The binding threshold of a Hulthén potential with exponential terms

(a) A particle in three dimensions has H = −∇² + V with V = gP and P = −1/(e^r − 1) + (3/2)e^(−r) (ħ²/2m = 1). Enclose the coupling g* > 0 above which it has a negative level.
(b) As in (a), with P = −1/(e^r − 1) + 2e^(−r).
(c) As in (a), with P = −1/(e^r − 1) + 4e^(−r).

(a) A lowest bound state would be nodeless, and so lie among s states. On u = rψ, with u(0) = 0, H acts as −u″ + Vu. Put z = 1 − e^(−r) ∈ (0, 1), so that z′ = 1 − z and P = −1/z + 5/2 − 3z/2. For real W(r), integrating ‖u′ + Wu‖² by parts gives H = A†A + U, with A = d/dr + W and U = V + W′ − W² (it is enough to treat u that vanish near r = 0). As A†A ≥ 0, H ≥ inf U, and a number lies under U if the difference can be written with no negative term. If U ≥ 0 at some g, nothing binds there or at any smaller g.

At g = 2, W = 2/3 − 2/(3z) has
  W′ = 2/(3z²) − 2/(3z) and W² = 4/(9z²) − 8/(9z) + 4/9
  z²U = 2/9 − 16z/9 + 41z²/9 − 3z³ = (1 − z)[3(z − 7/27)² + 5/243] ≥ 0
so g* ≥ 2.

At g = 4, W = −1/z + 3 − 2z has
  W′ = 1/z² − 1/z − 2 + 2z and W² = 1/z² − 6/z + 13 − 12z + 4z²
  zU = 1 − 5z + 8z² − 4z³ = 4(1 − z)(z − 1/2)² ≥ 0
so g* ≥ 4.

At g = 9/2, W = −49/(50z) + 66/25 − 4z/5 − 43z²/50 has
  W′ = 49/(50z²) − 49/(50z) − 4/5 − 23z/25 + 43z²/25 and W² = 2401/(2500z²) − 3234/(625z) + 5336/625 − 3173z/1250 − 2438z²/625 + 172z³/125 + 1849z⁴/2500
  z²U = 49/2500 − 191z/625 + 4781z²/2500 − 12829z³/2500 + 3513z⁴/625 − 172z⁵/125 − 1849z⁶/2500 = (1 − z)[(z − 1/2)²[(z − 1/6)²(19513/7500 + 1849z/2500) + 733/135000 + 59z/5000 + z²/2] + 7/40000 + 17z/40000] ≥ 0
so g* ≥ 9/2.

Take u = φ = z e^(−r). Averaging over the normalized φ², ⟨zⁿ⁺¹⟩/⟨zⁿ⟩ = (n + 3)/(n + 5), so ⟨1/z²⟩ = 6, ⟨1/z⟩ = 2 and ⟨z⟩ = 3/5. Then
  kinetic = ⟨1/z² − 4/z + 4⟩ = 6 − 8 + 4 = 2
  potential/g = ⟨−1/z + 5/2 − 3z/2⟩ = −2 + 5/2 − 9/10 = −2/5
so it binds once g > 2/(2/5) = 5, and g* ≤ 5.

So 4.50 ≤ g* ≤ 5.00, a gap of 11% of g* itself. Numerically (uncertified) g* ≈ 4.643. On the same scale the lower bounds 2.00, 4.00 and 4.50 miss it by 57%, 14% and 3.1%, and the upper by 7.7%.

(b) Put z = 1 − e^(−r) ∈ (0, 1), so that z′ = 1 − z and P = −1/z + 3 − 2z.

At g = 6, W = −1/z + 4 − 3z has
  W′ = 1/z² − 1/z − 3 + 3z and W² = 1/z² − 8/z + 22 − 24z + 9z²
  zU = 1 − 7z + 15z² − 9z³ = 9(1 − z)(z − 1/3)² ≥ 0
so g* ≥ 6.

At g = 13/2, W = −1/z + 15/4 − 5z/4 − 3z²/2 has
  W′ = 1/z² − 1/z − 5/4 − 7z/4 + 3z² and W² = 1/z² − 15/(2z) + 265/16 − 51z/8 − 155z²/16 + 15z³/4 + 9z⁴/4
  U = 27/16 − 67z/8 + 203z²/16 − 15z³/4 − 9z⁴/4 = (1 − z)[(z − 1/2)²(25/4 + 9z/4) + 2(z − 1/4)²] ≥ 0
so g* ≥ 13/2.

Take u = (1 − z)φ with φ = z e^(−r). Averaging over the normalized φ², ⟨zⁿ⁺¹⟩/⟨zⁿ⟩ = (n + 3)/(n + 5), so ⟨1/z²⟩ = 6, ⟨1/z⟩ = 2, ⟨z⟩ = 3/5, ⟨z²⟩ = 2/5 and ⟨z³⟩ = 2/7. Then
  kinetic = ⟨1/z² − 8/z + 22 − 24z + 9z²⟩ = 6 − 16 + 22 − 72/5 + 18/5 = 6/5
  potential/g = ⟨−1/z + 5 − 9z + 7z² − 2z³⟩ = −2 + 5 − 27/5 + 14/5 − 4/7 = −6/35
so it binds once g > (6/5)/(6/35) = 7, and g* ≤ 7.

So 6.50 ≤ g* ≤ 7.00, a gap of 7.4% of g* itself. Numerically (uncertified) g* ≈ 6.797. On the same scale the lower bounds 6.00 and 6.50 miss it by 12% and 4.4%, and the upper by 3.0%.

(c) Put z = 1 − e^(−r) ∈ (0, 1), so that z′ = 1 − z and P = −1/z + 5 − 4z.

At g = 14, W = −1/z + 8 − 7z has
  W′ = 1/z² − 1/z − 7 + 7z and W² = 1/z² − 16/z + 78 − 112z + 49z²
  zU = 1 − 15z + 63z² − 49z³ = 49(1 − z)(z − 1/7)² ≥ 0
so g* ≥ 14.

At g = 29/2, W = −1/z + 31/4 − 5z/2 − 17z²/4 has
  W′ = 1/z² − 1/z − 5/2 − 6z + 17z²/2 and W² = 1/z² − 31/(2z) + 1041/16 − 121z/4 − 477z²/8 + 85z³/4 + 289z⁴/16
  U = 79/16 − 135z/4 + 545z²/8 − 85z³/4 − 289z⁴/16 = (1 − z)[(z − 1/3)²(2081/48 + 289z/16) + 8(z − 23/192)² + 77/13824] ≥ 0
so g* ≥ 29/2.

Take u = φ = z e^(−6r). Averaging over the normalized φ², ⟨zⁿ⁺¹⟩/⟨zⁿ⟩ = (n + 3)/(n + 15), so ⟨1/z²⟩ = 91, ⟨1/z⟩ = 7 and ⟨z⟩ = 1/5. Then
  kinetic = ⟨1/z² − 14/z + 49⟩ = 91 − 98 + 49 = 42
  potential/g = ⟨−1/z + 5 − 4z⟩ = −7 + 5 − 4/5 = −14/5
so it binds once g > 42/(14/5) = 15, and g* ≤ 15.

So 14.50 ≤ g* ≤ 15.00, a gap of 3.4% of g* itself. Numerically (uncertified) g* ≈ 14.925. On the same scale the lower bounds 14.00 and 14.50 miss it by 6.2% and 2.8%, and the upper by 0.50%.